Weighted clusters for a compass–Heisenberg-type model on the centred pyrochlore lattice, K = (1, 1, 1), J = −0.2

Spins 1/2 with Pauli matrices σ = (X, Y, Z) sit on the infinite centred pyrochlore lattice (an extra site inside every tetrahedron). Its 3D cell has six sites (A1 to A4, B1, B2), and A2(0,1,0) is A2 shifted by (0,1,0) cells. Each cell's 20 bonds form three symmetry classes:
class 1, K₁ = 1: x-bonds A1–A2, A1–A2(0,1,0), A3–A4, A3–A4(−1,0,−1); y-bonds A1–A3, A1–A3(1,0,0), A2–A4, A2–A4(0,−1,−1) (making a connected net)
class 2, K₂ = 1: x-bonds A2–A3, A2–A3(1,−1,0); y-bonds A1–A4, A1–A4(0,0,−1) (making chains)
class 3, K₃ = 1: x-bonds A2–B1(0,−1,0), A2–B2, A3–B1(−1,0,0), A3–B2; y-bonds A1–B1, A1–B2, A4–B1(0,0,1), A4–B2 (spokes, making a connected net)
H = Σ K σᵞᵢσᵞⱼ + J Σ σᵢ·σⱼ counts each bond once, with J = −0.2. Here γ is the bond's own axis. Bound the ground-state energy per site, e.

Bounds are rounded outwards (lower ones down, upper ones up). Gaps and percentages come from the printed numbers.

Let k₁, k₂, k₃ be the means of ⟨σᵞσᵞ⟩ over each class and c₁, c₂, c₃ those of ⟨σ·σ⟩ over each class. Then e = (4/3)k₁ + (2/3)k₂ + (4/3)k₃ − (4/15)c₁ − (2/15)c₂ − (4/15)c₃. A symmetry that permutes the bonds' axes permutes X, Y and Z with them, by a rotation that includes time reversal if the permutation is odd. One bond is diagonal in Bell states, with levels −0.4, −1.2, 0.8, 0.8. Term by term, e ≥ −(10/3) × 1.2 = −4.0000.

Any state bounds e from above. These repeat a unit along the given cell vectors, perhaps with commuting or disjoint gates on top, so that interval arithmetic can evaluate them on the infinite lattice.
optimized unit | repeated by | e ≤
six unentangled spins | (1,0,0) (0,1,0) (0,0,1) | −1.0544
six spins with 20 commuting gates exp(−iθSᶻSᶻ), one a bond, in local axes | (1,0,0) (0,1,0) (0,0,1) | −1.1566
one 12-site cluster | (1,1,1) (1,−1,0) (0,0,1) | −1.1257
one 12-site cluster joined by two 4-site gates | (1,1,1) (1,−1,0) (0,0,1) | −1.1838

For Anderson's cluster bound, spread one cell's total couplings, 8 for k₁, 4 for k₂, 8 for k₃, −1.6 for c₁, −0.8 for c₂ and −1.6 for c₃, over the matching terms in a cluster, to make an operator W. Averaged over its symmetry copies, ⟨W⟩ = 6e in the ground state, so e ≥ λ/6 for its lowest eigenvalue λ. The weights can be tuned, and other terms added with weights that cancel over equivalent places, since neither changes that average. These are five of 38 clusters tried with tuned weights, each the best trade-off of bound and simplicity in its size range, except III, picked as a weaker contrast:
I, a tetrahedron with two of its 13 neighbours: A2, A3, A4, B2, A1, A1(−1,0,0)
II, a 5-site simplex with three of its 16 neighbours: A1, A2, A3, A4, B2, B1(−1,0,0), A1(−1,0,0), A4(−1,0,−1)
III, a tetrahedron with four of its 17 neighbours: A1, A2, A3, A4, B1, B1(−1,0,0), B1(0,−1,0), B1(0,0,1)
IV, A1 with its eight neighbours and two further sites: A1, B1, B2, A2, A2(0,1,0), A3, A3(1,0,0), A4, A4(0,0,−1), B1(−1,0,0), B2(1,0,0)
V, a triangle with its ten neighbours: A2, A3, B2, B1(−1,0,0), B1(0,−1,0), A1(−1,0,0), A4(0,−1,−1), A1(0,−1,0), A4(−1,0,−1), A2(−1,1,0), A3(1,−1,0), A1, A4

The table has certified lower bounds on e, with the number of free weights in brackets. The gap is from a row's best bound to the best trial state's energy, relative to that energy's magnitude, 1.1838.
cluster | sites | bonds by class | equal weights | tuned weights | added pair terms | added four-site terms | gap | seconds
I | 6 | 5+2+4 | −1.5365 | −1.4628 (16) | −1.4479 (32) | −1.4413 (107) | 22% | 0.4
II | 8 | 6+3+7 | −1.5399 | −1.3774 (26) | −1.3608 (61) | not run | 15% | 1
III | 8 | 4+2+4 | −2.1608 | none free | none free | none free | 83% | 0.1
IV | 11 | 8+4+10 | −1.5038 | −1.3431 (16) | −1.3324 (44) | not run | 13% | 7
V | 13 | 12+6+12 | −1.4149 | −1.3245 (26) | −1.3164 (70) | not run | 11% | 48
On V, tuned weights close 39% of the gap from −1.4149 and added pair terms 3.5%. The 6 sites of I beat the 8 of III by 0.7195.

Number the sites of III from 1 to 8. Equal weights put 2 for k₁ on 1–2, 1–3, 2–4, 3–4; 2 for k₂ on 1–4, 2–3; 2 for k₃ on 1–5, 2–7, 3–6, 4–8; −0.4 for c₁ on 1–2, 1–3, 2–4, 3–4; −0.4 for c₂ on 1–4, 2–3; −0.4 for c₃ on 1–5, 2–7, 3–6, 4–8. Interval Cholesky factorization proves W ≥ −12.9644, so e ≥ −2.1608.

The best lower bound is the table's entry for V with added pair terms, whose certificate isn't printed. So −1.3164 ≤ e ≤ −1.1838, which is 0.1294 to 0.2620 below the unentangled state's −1.0544.
uncertified mean | optimum of cluster V | best trial state | difference × coefficient in e
k₁ | −0.4421 | −0.3154 | 0.1689
k₂ | −0.1989 | −0.2374 | −0.0257
k₃ | −0.3124 | −0.2588 | 0.0715
c₁ | 0.1270 | 0.3381 | −0.0563
c₂ | 0.1751 | 0.1781 | −0.0004
c₃ | 0.4523 | 0.5478 | −0.0255
The last column adds up to 0.1325, which differs from cluster V's gap of 0.1326 owing to rounding.

Retuning cluster IV, without added terms, at other values of J gives these bounds, beside some of its uncertified means:
J | e ≥ | c₁ | c₂ | c₃
−0.8 | −2.8770 | 0.91 | 0.94 | 0.96
−0.6 | −2.2671 | 0.84 | 0.90 | 0.93
−0.4 | −1.7088 | 0.66 | 0.79 | 0.84
0 | −1.3468 | −0.23 | −0.45 | −0.06
0.2 | −1.5403 | −0.43 | −0.51 | −0.20
0.6 | −2.1081 | −0.40 | −0.77 | −0.42
Used as a trial state at another J, the original ground state has energy e + ((4/3)c₁ + (2/3)c₂ + (4/3)c₃)(J + 0.2), which can't be below that row's bound. Since e ≤ −1.1838, J = 0 gives (4/3)c₁ + (2/3)c₂ + (4/3)c₃ ≥ (−1.3468 + 1.1838)/0.2 ≥ −0.815 and J = −0.4 gives (4/3)c₁ + (2/3)c₂ + (4/3)c₃ ≤ (−1.7088 + 1.1838)/(−0.2) ≤ 2.625.